A moment bootstrap for the Hubbard model on the square lattice at n = 1

Spin-½ electrons move on an infinite two-dimensional lattice. The bond vectors, in the lattice basis, are (1,0), (0,1). Each site has four bonds.

  H = −Σ_bonds t T_ij + Σ_sites (U/2) q_i²,

with T_ij = Σ_σ (c†_iσ c_jσ + h.c.) and q_i = n_i − 1. Here t = 1 and U = 5. There is n = 1 electron per site, and e is the ground-state energy per site. Which families of operators raise the lower bound on e most?

Bounds on e are rounded outwards (lower ones down, upper ones up). Gaps and percentages come from the rounded bounds.

For any operators O_a, the matrix ⟨O_a† O_b⟩ is positive semidefinite. The expectation values (moments) of a ground state averaged over the symmetries of H, particle–hole included, obey this. So the least energy of all symmetric moments that do, and that have the given density, is a lower bound, which a sum of squares certifies. Sites are named by position, so 10 is the site at (1,0). The equation of motion
  [c↑(11), H] = −[c↑(01) + c↑(10) + c↑(12) + c↑(21)] + 5(n↓(11) − ½) c↑(11)
suggests which O to try.

Positive density matrices on single bonds, kept throughout, give e ≥ −2.9408. At that optimum the amplitudes g = ⟨c†_i↑ c_j↑⟩ around a site have Σg² = 4 × 0.4772² ≈ 0.911, above Pauli's limit ⟨n↑⟩(1 − ⟨n↑⟩) = 0.500 × 0.500 ≈ 0.250. Operators are taken from windows: those of radius 0 to 2, counted in bonds, around the sites 00 01 02 10 11 hold 5, 14 and 27 sites. Taking as O every c_i and c†_i in the largest window gives −1.5876. That optimum has Σg² = 4 × 0.2134² ≈ 0.182. The site is empty, spin up, spin down or doubly occupied with probabilities 0.024, 0.476, 0.476 and 0.024, for which Cauchy–Schwarz allows 0.476(√0.024 + √0.024)² ≈ 0.046, so no state has these moments. Adding b_iσ = (2n_i,−σ − 1)c_iσ gives −0.9479. With windows of radius 0, 1 and 2 this bound is −1.2868, −0.9754 and −0.9479.

Upper bounds come from trial states. Uncorrelated sites, filled at random so as to minimize just the on-site terms, have energy 0. A Hartree–Fock state in a doubled cell (local spins up to 0.39, hardly any net spin) gives e ≤ −0.6818. Separate strips holding 7/8 of the bonds, in matrix-product states of bond dimension 120, give e ≤ −0.6628. A gap is the distance from a lower bound to −0.6818, relative to the energy 0.6818 gained over the uncorrelated sites.

Each round now tries every remaining family and keeps the best. One-site operators fill the window of radius 2, and the others that of radius 1, which has 19 bonds. Here a pair i, j is a bond; a triple i, j, k is any three connected sites; l is two bonds from i; S is the spin. Adjoints and all spin components are included. The 4-site ρ is the density matrix of the sites 00 01 10 11. A ground state also has ⟨[H, O]⟩ = 0, which is tried for number-conserving O of low degree whose equation needs no new moments. Trials above a size limit were skipped. Each entry is the rise of the rounded lower bound, in percent of the distance 0.2661 from −0.9479 to the upper bound, and 0 stands for anything under 0.05.
family | new moments at first | round 1 | round 2 | round 3 | round 4 | round 5 | round 6
{n_i, n_i², S_i, c†_i c_j} | 139 | 0 | 0 | 0 | 0 | 0 | 0
{c_i c_i, c_i c_j} | 53 | 0 | 0 | 0 | 0 | 0 | 0
q_i c_j | 67 | 6.2 | 0.4 | 0.3 | 0.3 | kept | kept
S_i c_j | 92 | 30.6 | kept | kept | kept | kept | kept
c†_i c_j c_j | 67 | 1.3 | 0.1 | 0.2 | 0.3 | 0.5 | kept
S_i S_j | 51 | 0 | 0 | 0 | 0 | 0 | 0
S_i b_j | 92 | 11.0 | 4.4 | kept | kept | kept | kept
q_i q_j c_k | 518 | 0 | 0 | 0 | 0 | not tried | not tried
c_i c_j c_k | 217 | 0 | 0 | 0 | 0 | 0.1 | 0.1
c_i c_l | 86 | 0 | 0 | 0 | 0 | 0 | 0
4-site ρ | 96 | 0 | 1.1 | 1.4 | kept | kept | kept
⟨[H, O]⟩ = 0 | 0 | no equations | no equations | no equations | no equations | no equations | 1.7
Once c†_i c_j c_j is in, the gain from ⟨[H, O]⟩ = 0 grows from 0% to 1.7%. Once S_i c_j is in, the gain from 4-site ρ grows from 0% to 1.1%. Most of what q_i c_j offered in round 1 is also supplied by S_i c_j.

In the ladder each row adds to those above it. The last columns are some uncertified means at one optimum. Sums and limits use their unrounded values.
added | moments | largest matrix | seconds for this solve alone | lower bound | gap | q_i² | T_ij | S_i·S_j | Σg² | its Cauchy–Schwarz limit
bonds only | 7 | 4 | <0.1 | −2.9408 | 331% | 0.351 | 1.909 | −0.487 | 0.911 | 0.228
c_i | 15 | 27 | <0.1 | −1.5876 | 133% | 0.048 | 0.854 | −0.714 | 0.182 | 0.046
b_i | 32 | 54 | <0.1 | −0.9479 | 39% | 0.178 | 0.697 | −0.390 | 0.121 | 0.146
S_i c_j | 124 | 92 | 0.2 | −0.8664 | 27% | 0.213 | 0.699 | −0.208 | 0.122 | 0.168
S_i b_j | 287 | 130 | 0.5 | −0.8546 | 25% | 0.222 | 0.704 | −0.204 | 0.124 | 0.173
4-site ρ | 371 | 130 | 0.8 | −0.8510 | 25% | 0.223 | 0.705 | −0.200 | 0.124 | 0.173
q_i c_j | 505 | 168 | 1 | −0.8501 | 25% | 0.223 | 0.704 | −0.200 | 0.124 | 0.173
c†_i c_j c_j | 675 | 206 | 2 | −0.8489 | 25% | 0.223 | 0.703 | −0.200 | 0.124 | 0.173
⟨[H, O]⟩ = 0 | 675 | 206 | 3 | −0.8444 | 24% | 0.232 | 0.712 | −0.200 | 0.127 | 0.178
all the others at once | 2206 | 326 | 22 | −0.8429 | 24% | 0.233 | 0.713 | −0.195 | 0.127 | 0.179
A spin with four neighbours has Σ_j S_i·S_j ≥ −1.5. In the row 'b_i', a site holds a spin with probability 0.822, which allows −1.233, yet the sum is −1.562. The later rows respect this to 0.01.

From the bound −0.8444 after round 6, leaving out c_i costs 0.2113; b_i costs 0.1681; S_i c_j costs 0.0560; S_i b_j costs 0.0086; q_i c_j costs 0.0058; c†_i c_j c_j costs 0.0057; ⟨[H, O]⟩ = 0 costs 0.0045; 4-site ρ costs 0.0035.

The gap 0.1611 of the best bound splits among the terms of H by the difference of their uncertified means:
term | coefficient per site | mean in the bound | in the best trial state | part of the gap
q_i² | 2.5 | 0.2330 | 0.2015 | −0.079
T_ij | −2 | 0.7127 | 0.5929 | 0.240

Result: −0.8429 ≤ e ≤ −0.6818, a gap of 24%.